Effective mass along ∇z from the ground state's density, in a tetragonal lattice with space group P4₃22

In the infinite continuum, H = −∇² + (∇²√ρ)/√ρ has ground state √ρ, where

ρ = 1 + 0.3 C₁ + 0.2 C₂
C₁ = sin x sin z + sin y cos z
C₂ = cos x cos 2z − cos y cos 2z

The coordinates are the phases of the reciprocal basis vectors, in which ∇² = ∂x² + ∂y² + 0.25∂z². For small k along ∇z the lowest band is φ|k|². Bound φ = m/m*, which is also a mean-field condensate's superfluid fraction at this density.

Bounds are rounded outwards (lower ones down, upper ones up). Percentages come from the printed numbers.

For periodic u, the state √ρ exp(iκ(z + u)) has energy κ²J, where J = ⟨ρ|∇(z + u)|²⟩ is a mean over the cell. The best u is exact to order κ², so φ = min J/0.25. Subdividing the cell proves 0.43 ≤ ρ ≤ 1.57, so φ ≥ 0.43. By Cauchy–Schwarz, any conserved current also gives a lower bound. A uniform one gives φ ≥ 1/⟨1/ρ⟩ ≥ 0.92, and straight streamlines (Leggett) the mean of each line's harmonic mean, φ ≥ 0.92. At fixed z, ρ averages to 1, so no u(z) improves on φ ≤ 1.

Any u has a residual r = ∇·ρ∇(z + u), and correcting it would lower J by exactly ⟨r (−∇·ρ∇)⁻¹ r⟩. Replacing ρ there by its extremes puts the minimum between J − R/0.43 and J − R/1.57, where R = ⟨r (−∇²)⁻¹ r⟩. These eleven waves are needed, with −∇²f = tf:

wave | t | mean square
f₁ = sin x cos z − sin y sin z | 1.25 | 1/2
f₂ = cos x sin 2z − cos y sin 2z | 2 | 1/2
f₃ = cos x sin y sin z − sin x cos y cos z | 2.25 | 1/4
f₄ = sin x sin y cos 2z | 3 | 1/8
f₅ = sin 4z | 4 | 1/2
f₆ = sin 2x cos z − sin 2y sin z | 4.25 | 1/2
f₇ = cos x sin y sin 3z + sin x cos y cos 3z | 4.25 | 1/4
f₈ = cos 2x sin 2z − cos 2y sin 2z | 5 | 1/2
f₉ = cos x cos y sin 4z | 6 | 1/8
f₁₀ = sin 2x cos 3z + sin 2y sin 3z | 6.25 | 1/2
f₁₁ = cos 2x sin 4z + cos 2y sin 4z | 8 | 1/2

∇z·∇C₁ = 0.25 f₁ and ∇z·∇C₂ = −0.5 f₂. So u = 0 has r = 0.075 f₁ − 0.1 f₂ and R = 0.075²×(1/2)/1.25 + 0.1²×(1/2)/2 ≈ 0.004750, giving 0.955 ≤ φ ≤ 0.988. Next vary u in f₁ and f₂.

−∇·(C₁∇f₁) = (3/2) f₄ − (5/8) f₈
−∇·(C₂∇f₁) = (3/8) f₃ + (7/16) f₆ − (7/8) f₇ + (11/16) f₁₀
−∇·(C₁∇f₂) = (3/4) f₃ + (5/8) f₆ + (5/4) f₇ − (7/8) f₁₀
−∇·(C₂∇f₂) = f₅ − 3 f₉ + f₁₁

With coefficients c₁ and c₂, J = 0.25 − 0.075 c₁ + 0.1 c₂ + 0.625 c₁² + c₂². Near its minimum, u = 0.06 f₁ − 0.05 f₂ has J ≈ 0.24525 and
r = 0.00675 f₃ − 0.027 f₄ + 0.01 f₅ + 0.004125 f₆ + 0.02925 f₇ + 0.01125 f₈ − 0.03 f₉ − 0.021375 f₁₀ + 0.01 f₁₁.
Then R ≈ 0.000174 (its largest parts being 29% from f₇, 21% from f₁₀ and 17% from f₄), so 0.9793 ≤ φ ≤ 0.9806. The best u has the symmetry of ∇z·∇ρ, and all such waves up to a cutoff give:

symmetrized waves in u | J/0.25 ≤ | φ ≥ | φ ≤ | width/(1 − φ) | time
2 with t ≤ 2 | 0.9811 | 0.9793 | 0.9806 | 6.6% | 0.7 ms
5 with t ≤ 3.25 | 0.98086 | 0.97954 | 0.98050 | 4.9% | 0.5 ms
11 with t ≤ 5 | 0.98054 | 0.97989 | 0.98036 | 2.4% | 1 ms
26 with t ≤ 9 | 0.980248 | 0.980206 | 0.980236 | 0.15% | 5 ms
60 with t ≤ 15.25 | 0.9802288 | 0.9802250 | 0.9802278 | 0.014% | 2 ms
138 with t ≤ 26 | 0.98022696 | 0.98022683 | 0.98022692 | 0.00046% | 7 ms

So 1.02017194 ≤ m*/m ≤ 1.02017204. Second order in ρ − 1 gives 1 − 0.004750/0.25, which is provably too high, by about 3.9% of 1 − φ. Along ∇x, φ lies in [0.9761, 0.9762], so that direction is heavier.

Changing the modulation gives:

ρ | second order | certified φ
1 + 0.15 C₁ + 0.1 C₂ | 0.9953 | [0.9952, 0.9953]
1 + 0.2 C₂ | 0.9900 | [0.9898, 0.9899]
1 + 0.3 C₁ | 0.9910 | [0.9908, 0.9909]